A Delsarte–Yudin test of the axes through an eigenspace embedding of the locally Petersen Hall graph as a ground state of 1/(r² + 2) on ℝP²⁴

N = 65 undirected axes in ℝ²⁵ act as classical particles. Two at an angle θ have the distance r = sin θ. The energy E sums 1/(r² + 2) over all 2080 pairs, and E₀ is its minimum. The candidate is the axes through the vertices of the locally Petersen Hall graph, which is distance-regular with intersection array {10, 6, 4; 1, 2, 5}, projected on the eigenspace −3 of its adjacency matrix and normalized.

Bounds are rounded outwards (lower ones down, upper ones up). Unlike other decimals, differences from a bound (also as percentages) use its printed value.

A vertex has 10, 30, 24 others at graph distances 1, 2, 3. The eigenvalue equation for the inner products t_i at distance i reads 10t₁ = −3, 1 + 3t₁ + 6t₂ = −3t₁, 2t₁ + 4t₂ + 4t₃ = −3t₂, so they are −3/10, 2/15, −1/12. Their squares sum to 13/5 over all vertices, which confirms the dimension 65/(13/5) = 25. For axes these inner products are squared.

With t = cos²θ, a pair has f(t) = 1/(3 − t). The zonal polynomials of ℝP²⁴ are P₁ = (25t − 1)/24, P₂ = (261t² − 54t + 1)/208, P₃ = (9889t³ − 4495t² + 435t − 5)/5824, P₄ = (12617t⁴ − 9548t³ + 2046t² − 124t + 1)/4992, P₅ = (216931t⁵ − 238095t⁴ + 85470t³ − 11550t² + 495t − 3)/53248, … Decimals are calculated from unrounded values, and then rounded.
t | partners n | f | P₁ | P₂ | P₃ | P₄ | P₅
1/144 | 24 | 144/431 | −119/3456 | 113/36864 | −0.00037648 | 4.6953×10⁻⁵ | −1.7170×10⁻⁶
4/225 | 30 | 225/671 | −5/216 | 53/90000 | 0.00023493 | −0.00012223 | 4.8949×10⁻⁵
9/100 | 10 | 100/291 | 5/96 | −1343/160000 | 0.00084986 | 5.6072×10⁻⁵ | −7.5831×10⁻⁵
So E/N = ½ Σ n f = 10.7573001. The candidate's structure factors S_k = 1 + Σ n P_k are S₁ = 0, S₂ = 64467/64000, S₃ = 1.0065, S₄ = 0.99802, S₅ = 1.0007, so it's a 1-design. Any configuration's S_k are sums of squares, and for h = Σ c_k P_k,
2E/N = 65c₀ − h(1) + Σ n (f − h) + Σ_(k≥1) c_k S_k.
A bound needs h ≤ f and c₁, c₂, … ≥ 0.

Interpolating f at its own 1/144, 1/144, 4/225, 4/225, 9/100, 9/100 gives Newton coefficients 144/431, 20736/185761, 0.0374309148, 0.01255135, 0.00431317869, 0.00148219199, and h = 0.337952628 + 0.114678538 P₁ + 0.0346704272 P₂ + 0.00948229166 P₃ + 0.00226841487 P₄ + 0.000363819643 P₅. It proves E₀/N ≥ 10.73375, and misses the candidate by (c₂S₂ + c₃S₃ + c₄S₄ + c₅S₅)/2 ≈ 0.024.

With S₁ = 0 the 64 partners have the mean t = 1/40, so Jensen's inequality suggests a tangent there. At t = 1/40, f = 40/119 and f′ = 1600/14161, so the tangent is h = 4784/14161 + (1536/14161) P₁. The slack f − h = (1600/14161)(t − 1/40)²/(3 − t) is nonnegative on [0, 1). Hence E₀/N ≥ (65c₀ − h(1))/2 = (65 × 4784/14161 − 6320/14161)/2, and
10.756302 ≤ E₀/N ≤ 10.757301.

These bounds differ by 0.000999, which is 1.7% of the 0.0572 saved over random positions. Of the slack, 14.8% comes from t = 1/144, 3.0% from t = 4/225 and 82.2% from t = 9/100. The candidate is not a ground state: numerical descent reaches a verified E/N ≤ 10.756397, which is below the candidate's E/N by 0.000903, or 90% of the gap. So 10.756302 ≤ E₀/N ≤ 10.756397.